⁴⁸Ti in the f7/2–p3/2 shell model with a contact force

⁴⁸Ti is modelled as two protons and six neutrons outside an inert ⁴⁰Ca core, in the finite basis of the orbits 0f7/2 and 1p3/2 at ε = 0 and 2.1 MeV. They interact only through the contact force −C b³ δ(r₁ − r₂), for oscillator orbitals of length b, with C = 100 MeV for pairs of isospin 0 and 60 MeV for isospin 1. Bound the ground-state energy E, the lowest of 5,296 levels.

Bounds are rounded outwards (lower ones down, upper ones up). Gaps come from the printed numbers, and each set of other percentages is rounded to sum to 100%, counting any unlisted rest.

Diagonal elements of the interaction V, in MeV:
f7/2–f7/2, J = 0…7: −2.92, −2.55, −0.69, −1.20, −0.34, −1.14, −0.17, −1.98
f7/2–p3/2, J = 2…5: −0.94, −1.04, −0.09, −1.83 (T = 0) and −0.84, 0, −0.26, 0 (T = 1)
p3/2–p3/2, J = 0…3: −2.16, −2.16, −0.43, −2.16
Between J = 0 pairs in f7/2, p3/2, V ≈ [−2.92, −1.16; −1.16, −2.16].

Average over all determinants of protons (f7/2)², neutrons (f7/2)⁶. Pair counts times means of the unrounded V, isospin 0 then 1, are 6.75·(−1.621) + 21.25·(−0.417) for f7/2–f7/2. With Σε = 0, this centroid gives E ≤ −19.80.

H is the sum over 28 pairs of V + (ε₁ + ε₂)/7, whose lowest eigenvalues, with their (J, T), are at least −3.586 (0, 1), −3.234 (1, 0), −2.290 (3, 0) and −2.179 (5, 0). So E ≥ 28·(−3.586) ≥ −100.41. By Yang's bound one pair state holds at most 8·18/(2·24) = 3 pairs, so filling the multiplets gives E ≥ 9·(−3.586) + 9·(−3.234) + 10·(−2.290) ≥ −84.28.

Minimizing ⟨H⟩ over two-body density matrices that obey necessary conditions gives a lower bound. Coupled to good angular momentum, the matrix has 30 entries, with ⟨T²⟩ ≥ 6. D, Q and G require ⟨O†O⟩ ≥ 0 for O = aa, a†a† and a†a, and T1 and T2 require ⟨O†O + OO†⟩ ≥ 0 for a†a†a† and a†a†a, in blocks labelled by the rank and isospin of O. Where a row's optimum clearly violates a block not yet imposed, one is named. The last row gives up isospin averaging, to fix exactly Z = 2 valence protons.
conditions | blocks, largest size | E ≥ | gap | violated eigenvalue | time
D | 12, 3 | −100.39 | 1016% | G(1, 0): −2.3 | 10 ms
DQ | 24, 3 | −100.39 | 1016% | G(1, 0): −2.3 | 20 ms
DG | 28, 4 | −32.13 | 71% | T2(7/2, 1/2): −0.13 | 30 ms
DQG | 40, 4 | −32.13 | 71% | T2(7/2, 1/2): −0.13 | 30 ms
+T1 | 58, 12 | −32.13 | 71% | T2(7/2, 1/2): −0.13 | 70 ms
+T2 | 79, 34 | −28.50 | 20% | – | 0.2 s
+sharp Z | 86, 68 | −27.46 | 6.1% | – | 2 s
From above, Hartree–Fock (80 ms) gives −23.30 and diagonalization (5,296 states, 0.1 s) gives −27.02. So −27.46 ≤ E ≤ −27.02 MeV, with the lower bound from the +sharp Z row, whose own certificate isn't printed. Gaps to that upper bound are shares of 7.22 MeV, the trial state's gain below the centroid.

In the trial state, the DQG certificate's squares make up its gap of 5.11 MeV (D 67%, G 33%). Of its 16 G blocks, these matter most. Listed, from unrounded values, are the lowest eigenvalue at the DQ optimum, the MeV lost if the block is dropped, its squares' value in the trial state, and the main transitions in its leading square.
block | eigenvalue | loss | value | transitions
(3, 0) | −2.26 | 4.9 | 0.22 | 74% f7/2→f7/2, 22% p3/2→p3/2
(1, 0) | −2.26 | 4.4 | 0.12 | 72% p3/2→p3/2, 28% f7/2→f7/2
(5, 0) | −2.26 | 3.3 | 0.27 | 67% f7/2→f7/2, 27% p3/2→f7/2, 6% f7/2→p3/2
(2, 0) | −1.83 | 0.83 | 0.27 | 70% p3/2→f7/2, 29% f7/2→p3/2
(7, 0) | −2.26 | 0.24 | 0.15 | 100% f7/2→f7/2
(1, 1) | −0.50 | 0.079 | 0.46 | 74% p3/2→p3/2, 26% f7/2→f7/2
(0, 1) | 0.83 | 0.060 | 0.13 | 99% p3/2→p3/2
(4, 0) | −1.83 | 0.012 | 0.04 | 82% p3/2→f7/2, 17% f7/2→p3/2

The orbits' occupations (uncertified), and the number of pairs in the fullest J = 0 isotriplet, with I the total spin:
optimum | f7/2 | p3/2 | pairs | ⟨I²⟩
DQ | 6.02 | 1.98 | 28.00 | −613.3
DQG | 6.95 | 1.05 | 2.91 | 0.0
+T1 | 6.95 | 1.05 | 2.91 | 0.0
+T2 | 7.27 | 0.73 | 2.35 | 1.7
Hartree–Fock | 7.77 | 0.23 | 1.18 | 20.3
diagonalization | 7.62 | 0.38 | 2.53 | 0

The lowest level of each of these spins, with the same H, has these two lower bounds and upper bound:
I | DQG | +T2, proton number fixed exactly | E ≤
0 | −32.13 | −27.46 | −27.02
2 | −31.97 | −27.24 | −25.23
4 | −31.61 | −26.70 | −24.21
6 | −31.01 | −25.82 | −23.98
8 | −30.10 | −24.54 | −22.73
10 | −28.86 | −22.77 | −20.99
These figures can't order I = 2 against I = 0. Above the I = 0 level, I = 4 lies at 0.32 to 3.25, I = 6 lies at 1.20 to 3.48 and I = 8 lies at 2.48 to 4.73 MeV, and I = 10 lies above it too.